Quantum free energy of scalar vibrations on a three-dimensional net with coordination 4 and 5 at T = 1/8

The infinite net has sites A, B, C and D in each cell (r₁,r₂,r₃). The bonds are A–B, A–D, A–D(0,0,−1), A–D(−1,0,−1), B–C, B–C(−1,0,0), B–C(−1,0,−1), C–D, C–D(0,1,0) and their translates, where a bare letter means cell 0. Each site has one displacement u, with mass 1. Bonds have energy ½κ(u − u′)², with κ = 1 on every bond. With ħ and Boltzmann's constant 1, bound W, the excess of the quantum over the classical free energy per mode.

Bounds are rounded outwards (lower ones down, upper ones up), and the gaps between them come from the printed numbers.

W is the mean of g = T ln(sinh y/y), y = 4√x, over the eigenvalues x = ω² of D, the matrix of force constants. As a sum of T ln(1 + x/ν²) over Matsubara frequencies ν, g(x) has derivatives of alternating sign. The absolute entries of D map the site weights (2, 2, 3, 3) to (19, 19, 27, 27), at most 19/2 times as much, so x ≤ 19/2.

Summing the squares in a row of Dᵏ gives the diagonal of D²ᵏ.
At A and B, D²: 4² + 4×1² = 20; D⁴: 20² + 3×9² + 8² + 2×2² + 11×1² = 726; D⁶: 115² + 2×70² + 69² + 57² + 2×27² + 4×14² + 7×13² + 2×4² + 3×3² + 9×2² + 15×1² = 34570.
At C and D, D²: 5² + 5×1² = 30; D⁴: 30² + 2×10² + 3×9² + 2×2² + 13×1² = 1364; D⁶: 197² + 86² + 84² + 2×70² + 69² + 2×27² + 2×15² + 10×14² + 13² + 2×4² + 3×3² + 12×2² + 14×1² = 71980.

For k = 0, 1, …, the moments mₖ = ⟨xᵏ⟩ begin 1, 9/2, 25, 156, 1045, 7337, 53275, 396880. The means of (19/2 − x)xᵏ begin 5, 71/4, 163/2, 437, 5181/2, 32853/2.

A Gauss, Radau or Lobatto rule replaces the spectrum by a few weighted nodes with the same moments up to order K, fixing none, one or both ends of x's range as nodes. The others are the roots of a polynomial that is orthogonal under the weight which vanishes at those ends. The rule integrates a Hermite interpolant of g, whose remainder has one sign, so rules with a node at 0 give lower bounds and the others upper bounds.
K = 1: Lobatto gives (10/19) g(0) + (9/19) g(19/2), so W ≥ 0.540.
   Gauss gives g(9/2), so W ≤ 0.707.
K = 2: Radau gives (19/100) g(0) + (81/100) g(50/9), so W ≥ 0.657.
   Radau gives (100/119) g(71/20) + (19/119) g(19/2) ≈ 0.507 + 0.182, so W ≤ 0.689.
K = 3: Lobatto gives 0.1194 g(0) + 0.7876 g(326/71) + 0.09303 g(19/2) ≈ 0 + 0.564 + 0.106, so W ≥ 0.670.
   Gauss, from the roots of 19x² − 174x + 308, gives 0.5181 g((87 − √1717)/19) + 0.4819 g((87 + √1717)/19) ≈ 0.238 + 0.444, so W ≤ 0.682.
K = 4: Radau, from the roots of 154x² − 1605x + 3578, gives (411/7156) g(0) + 0.57525 g(3.231) + 0.36732 g(7.191) ≈ 0 + 0.3253 + 0.3517, so W ≥ 0.6770.
   Radau, from the roots of 493x² − 3938x + 5944, gives 0.40943 g(2.0205) + 0.5485 g(5.967) + 0.04207 g(19/2) ≈ 0.1666 + 0.4661 + 0.0480, so W ≤ 0.6807.
K = 5: Lobatto, from the roots of 8916x² − 82927x + 161254, gives 0.03980 g(0) + 0.4911 g(2.769) + 0.4435 g(6.532) + 0.02563 g(19/2) ≈ 0 + 0.2497 + 0.3994 + 0.0292, so W ≥ 0.6783.
   Gauss, from the roots of 411x³ − 5621x² + 21798x − 21682, gives 0.2631 g(1.532) + 0.4893 g(4.509) + 0.2476 g(7.635) ≈ 0.0874 + 0.3463 + 0.2463, so W ≤ 0.6800.
K = 6: Radau, from the roots of 10841x³ − 167475x² + 775168x − 1018210, gives 0.02517 g(0) + 0.3703 g(2.242) + 0.42545 g(5.2975) + 0.17904 g(7.9092) ≈ 0 + 0.16229 + 0.33469 + 0.18208, so W ≥ 0.67906.
   Radau, from the roots of 243879x³ − 2966421x² + 9987254x − 8417114, gives 0.19350098 g(1.2750477) + 0.4573853 g(3.840733) + 0.33438104 g(7.04771) + 0.014732635 g(19/2) ≈ 0.056010 + 0.290831 + 0.316125 + 0.016802, so W ≤ 0.67977.

Gaps are relative to the last row's midpoint, W ≈ 0.680, and some odd K are skipped.
K | W ≥ | W ≤ | gap/W
6 | 0.67906 | 0.67977 | 0.10%
7 | 0.67926 | 0.67963 | 0.054%
8 | 0.67941 | 0.67958 | 0.025%
10 | 0.679493 | 0.679537 | 0.0065%
12 | 0.679512 | 0.679525 | 0.0019%
14 | 0.6795173 | 0.6795210 | 0.00054%
16 | 0.6795187 | 0.6795199 | 0.00018%
These rules and 16 exact moments took 0.2 s. The Wigner–Kirkwood series begins 3/2 − 40/9 + 26624/945 − 214016/945 ≈ −201.2, with growing terms. Over a range of T, K = 8 gives:
T | W ≥ | W ≤
1/2 | 0.324150 | 0.324151
1/4 | 0.508229 | 0.508236
1/8 | 0.67941 | 0.67958
1/16 | 0.80755 | 0.80821
1/32 | 0.8929 | 0.8942

Doubling the mass of every A changes the moments to 1, 4, 21, 1007/8, 3247/4, …, and K = 16 then gives 0.6201572 ≤ W′ ≤ 0.6201584. The reduced isotopic partition-function ratio r per A has ln r = 4(W − W′)/T, so 1.899529 ≤ ln r ≤ 1.899607, where Bigeleisen and Mayer's first-order formula gives 5.33.